Relaxation rate of a kinetically constrained spin chain

In equilibrium the sites of an infinite chain independently hold 0 or 1, with probabilities 1/4 and 3/4. Site i is redrawn at rate 1 in the surroundings 0·00, 0·01, 0·10, 0·11, 1·00, 1·11 (the dot is site i), and is frozen otherwise. Bound the generator's gap Δ.

All bounds are rounded outwards (lower ones down, upper ones up). The percentage width comes from the printed bounds, as does the percentage after “at least”, which is rounded down.

Minus the generator is H = Σhᵢ, where hᵢ = g(1 − average over site i), and the rate g depends on the context, which is written with a dot for that site. A site with 11 on its right is always mobile, so that string can spread to free any site, and only constants are invariant.

On 2 free sites (in parentheses) between fixed ones, the nonzero blocks of H are
0(00,01,10,11)00 (and 1 more with this spectrum): [[6,−3,−3,0], [−1,4,0,−3], [−1,0,4,−3], [0,−1,−1,2]]/4, eigenvalues 0, 1 (×2), 2
0(00,01,10,11)01 (and 2 more with this spectrum): [[6,−3,−3,0], [−1,4,0,−3], [−1,0,1,0], [0,−1,0,1]]/4, characteristic polynomial x(x − 1)(4x² − 8x + 1), eigenvalues 0, (2 − √3)/2, 1, (2 + √3)/2
1(00,01,10)01: [[6,−3,−3], [−1,1,0], [−1,0,1]]/4, eigenvalues 0, 1/4, 7/4
1(00,01,11)10: [[3,−3,0], [−1,4,−3], [0,−1,1]]/4, characteristic polynomial x(16x² − 32x + 13), eigenvalues 0, (4 − √3)/4, (4 + √3)/4
1(00,01,10,11)11: [[3,−3,0,0], [−1,4,0,−3], [0,0,3,−3], [0,−1,−1,2]]/4, eigenvalues 0, 1/2, 1, 3/2

On 3 free sites, the slowest blocks of H are
0(000,001,010,011,100,101,110,111)10: [[9,−3,−3,0,−3,0,0,0], [−1,7,0,−3,0,−3,0,0], [−1,0,4,0,0,0,−3,0], [0,−1,0,4,0,0,0,−3], [−1,0,0,0,4,−3,0,0], [0,−1,0,0,−1,5,0,−3], [0,0,−1,0,0,0,1,0], [0,0,0,−1,0,−1,0,2]]/4, characteristic polynomial x(x − 1)(256x⁶ − 2048x⁵ + 6224x⁴ − 8984x³ + 6188x² − 1688x + 61), eigenvalues 0, 0.0423, 0.628, 1, 1.13, …
1(000,001,010,011,100,101,110,111)01: [[9,−3,−3,0,−3,0,0,0], [−1,4,0,−3,0,0,0,0], [−1,0,1,0,0,0,0,0], [0,−1,0,4,0,0,0,−3], [−1,0,0,0,7,−3,−3,0], [0,0,0,0,−1,1,0,0], [0,0,0,0,−1,0,1,0], [0,0,0,−1,0,0,0,1]]/4, characteristic polynomial x(4x − 1)(512x⁶ − 3456x⁵ + 8352x⁴ − 8728x³ + 3672x² − 441x + 8), eigenvalues 0, 0.0219, 0.156, 1/4, 0.665, …

A short certificate, checked exactly, is M = 0.16{h₁,h₂} + 0.37{h₂,h₃} + 0.32{h₃,h₄} + 0.15{h₄,h₅} + 0.51{h₁,h₃} + 0.31{h₂,h₄} + 0.18{h₃,h₅} + 0.55{h₁,h₄} + 0.45{h₂,h₅} + {h₁,h₅} + ΣᵢΣ_P aᵢ(P) Pᵢ ≥ 0, where h = ΣP, with one projector P for each context:
context | a₁, a₂, a₃, a₄, a₅ | 1 − Σa
0·00 | 0.05, −0.05, 0.35, 0.35, 0.16 | 0.14
0·01 | −0.1, 0.13, 0.37, 0.3, 0.16 | 0.14
0·10 | −0.08, 0.05, 0.5, 0.3, 0.09 | 0.14
0·11 | 0.14, 0.22, 0.23, 0.22, 0.05 | 0.14
1·00 | 0.12, 0.24, 0.32, 0.16, 0.02 | 0.14
1·11 | 0.24, 0.25, 0.24, 0.1, 0.03 | 0.14
The anticommutators have total weight 1 at each distance up to 4, as in H², and farther terms commute and have products ≥ 0. So the translates of M add up to at most H² − 0.14H, and Δ ≥ 0.14.

Upper bounds. A test function Σₓe^(ikx)uₓ gives Δ ≤ f/S, its Dirichlet form over its variance, per site. Below, [w] is 1 where the string w occurs and 0 elsewhere. For u = [110] at k = π/2, f sums probability × rate × |change|² over one direction of each move that contributes: 0(1→0)10 9/256 × 1/4 × 1; 01(1→0)00 9/1024 × 1/4 × 1; 11(1→0)00 27/1024 × 1/4 × 2; 11(1→0)11 243/1024 × 1/4 × 1. S is the Fourier sum of the covariances at all distances, and both come from unrounded values. The best few distinct bounds from each length of string, with k the best multiple of π/2 or π/3 for each u:
u | mean | covariance at distance 0, 1, … | k | S | f | Δ ≤
[0] | 1/4 | 3/16 | 0 | 3/16 | 69/512 | 23/32
[10] | 3/16 | 39/256, −9/256 | π | 57/256 | 129/1024 | 43/76
[11] | 9/16 | 63/256, 27/256 | 0 | 117/256 | 369/1024 | 41/52
[010] | 3/64 | 183/4096, −9/4096, 27/4096 | π | 255/4096 | 87/2048 | 58/85
[110] | 9/64 | 495/4096, −81/4096, −81/4096 | π/2 | 657/4096 | 171/2048 | 38/73
[1010] | 9/256 | 0.0339, −81/65536, 351/65536, −81/65536 | π | 3249/65536 | 63/2048 | 224/361
[11010] | 27/1024 | 0.0257, −0.000695, −0.000695, −0.000695, … | π/3 | 14553/524288 | 675/32768 | 400/539
[101010] | 27/4096 | 0.00655, −0.0000435, 0.00119, −0.0000435, … | π | 0.00957 | 0.00815 | 0.852
Optimizing u on 2, 3, 7, 9 sites (2, 4, 64, 256 parameters, 0.4 s) gives Δ ≤ 0.565, 0.475, 0.344, 0.3390 at k = π, 9π/16, 25π/48, 25π/48.

Lower bounds. Let εₘ be the least nonzero level of m consecutive terms with the worst fixed boundary. Terms more than 2 apart commute, so their products are ≥ 0, and ‖h‖ ≤ 1. Squaring the block and adding its translates, as Knabe did, then gives Δ ≥ (mεₘ − 2²)/(m − 2), which no length below makes positive. More flexibly, a semidefinite program makes Σᵢⱼhᵢhⱼ/(m − |i − j|) − γΣhᵢ/m + Y⊗1 − 1⊗Y ≥ 0 on the block, where Y acts on the excited states of m − 1 terms, within each class of strings that they connect. Over all translates Y cancels and only distant products are missing, so H² ≥ γH and Δ ≥ γ.
m | largest matrix | εₘ ≥ | that boundary | unknowns in Y | γ | seconds
3 | 8 | 0.0219 | 1…01 | 42 | fails (≈ −0.18) | 0.02
4 | 16 | 0.0129 | 1…10 | 217 | 0.166 | 0.05
5 | 32 | 0.0161 | 1…10 | 960 | 0.311 | 0.4
6 | 64 | 0.0166 | 1…10 | 3968 | 0.3317 | 9.5
7 | 128 | 0.0167 | 1…10 | – | not run | 0.05
8 | 256 | 0.0167 | 1…10 | – | not run | 0.3

What mattered at m = 5. Each version of that inequality is limited by a worst block state (uncertified), whose products at distance 0, 1, … add up to about the best γ, in units of its energy. With Y = 0 it has 2, 7, 38, 21, 32% of its energy on successive terms, whereas Y forces equal shares.
version | % of its energy in the leading contexts | products by distance | γ
Y = 0 | 0·01: 44, 1·00: 32, 0·10: 14, 1·11: 5, the rest: 5 | 1.000, −0.623, −0.774, 0.041, 0.004 | none
no products beyond distance 2 | 1·11: 46, 1·00: 21, 0·01: 17, 0·00: 6, the rest: 10 | 1.000, −0.325, −0.520 | 0.154
full | 1·11: 54, 1·00: 22, 0·01: 12, 0·00: 5, the rest: 7 | 1.000, −0.276, −0.474, 0.044, 0.018 | 0.311

So 0.3317 ≤ Δ ≤ 0.3390, a width of 2.2% of the upper bound. The level ε₈ ≤ 0.0168, with ≈0, <1, 1, 3, 17, 28, 43, 8% of its energy on successive terms, lies at least 94% below Δ: the ends put it inside the bulk gap.